Three strictly correlated electrons in a row of two model atoms

On a continuous line, the density ρ is a sum of normalized peaks, with weights 1.75 for exp(−2|x|) and 1.25 for exp(−1.5|x − 6|). Pairs at distance d repel with w = 1/d. V is the least mean repulsion of any plan, a joint distribution of the three positions with density ρ.

Bounds on the repulsion are rounded outwards (lower ones down, upper ones up), but the terms of a sum to the nearest. Gaps come from the printed numbers.

Let N(x) be the mean number to the left of x. For falling, convex w, Seidl's plan is optimal (Colombo, De Pascale and Di Marino): draw t uniformly from (0, 1), and put the electrons where N(x) = t, t + 1 and t + 2. It keeps the count in every interval as steady as whole numbers allow. Here the electrons' territories meet at x = 0.08 and 5.39.

To bound its energy, cut t into K equal slices. Since w is convex, a pair's mean repulsion in a slice is at least w at its mean distance (Jensen), and at most the chord of w there, drawn across all distances that the positions' ranges allow (w at the least, if they are unbounded). For K = 5, with the chords from unrounded positions:
t | ranges of the positions | mean positions | repulsion ≥ | ≤
0 to 0.2 | −∞ to −0.74, 0.08 to 0.23, 5.39 to 5.78 | −1.24, 0.15, 5.60 | 0.719 + 0.146 + 0.183 ≥ 1.04 | 1.58
0.2 to 0.4 | −0.74 to −0.39, 0.23 to 0.46, 5.78 to 6.03 | −0.545, 0.337, 5.911 | 1.134 + 0.155 + 0.179 ≥ 1.46 | 1.60
0.4 to 0.6 | −0.39 to −0.19, 0.46 to 0.88, 6.03 to 6.30 | −0.2832, 0.6400, 6.1533 | 1.083 + 0.155 + 0.181 ≥ 1.41 | 1.55
0.6 to 0.8 | −0.19 to −0.04, 0.88 to 4.32, 6.30 to 6.76 | −0.11, 1.95, 6.50 | 0.485 + 0.151 + 0.220 ≥ 0.85 | 1.25
0.8 to 1 | −0.04 to 0.08, 4.32 to 5.39, 6.76 to ∞ | 0.02, 4.99, 7.43 | 0.201 + 0.135 + 0.410 ≥ 0.74 | 1.09

Averaging over the slices, with the last upper bound standing for V in gap/V:
K | V ≥ | V ≤ | gap/V | time
1 | 0.84 | no bound | – | <0.01 s
2 | 0.99 | 2.84 | 161% | 0.01 s
5 | 1.100 | 1.414 | 27% | 0.02 s
20 | 1.1462 | 1.1730 | 2.3% | 0.05 s
100 | 1.14960 | 1.15167 | 0.18% | 0.2 s
500 | 1.149851 | 1.150059 | 0.018% | 1 s

The dual certificate is the Kantorovich potential u, whose slope at x is the leftward force from the other electrons when one is at x. With u(−∞) = 0, uncertified and from unrounded positions:
x | ρ | N(x) | the others | u′ | u
−2 | 0.032 | 0.016 | 0.1, 5.4 | 0.25 | 0.62
−1 | 0.24 | 0.118 | 0.2, 5.6 | 0.76 | 1.06
0 | 1.8 | 0.875 | 4.9, 7.1 | 0.06 | 2.06
1 | 0.24 | 1.632 | −0.2, 6.4 | −0.70 | 1.12
2 | 0.034 | 1.736 | −0.1, 6.6 | −0.18 | 0.74
3 | 0.015 | 1.755 | −0.1, 6.6 | −0.03 | 0.64
4 | 0.047 | 1.781 | −0.1, 6.7 | 0.08 | 0.67
5 | 0.21 | 1.889 | 0.0, 7.2 | 0.18 | 0.80
6 | 0.94 | 2.375 | −0.4, 0.4 | −0.06 | 0.82
7 | 0.21 | 2.861 | 0.0, 4.8 | −0.24 | 0.71
8 | 0.047 | 2.969 | 0.1, 5.3 | −0.15 | 0.51

Moving the peaks, with their shapes fixed (K = 200):
centres | V ≥ | V ≤
0, 3 | 1.54574 | 1.54655
0, 4.5 | 1.27476 | 1.27552
0, 9 | 1.03222 | 1.03306
0, 12 | 0.97526 | 0.97618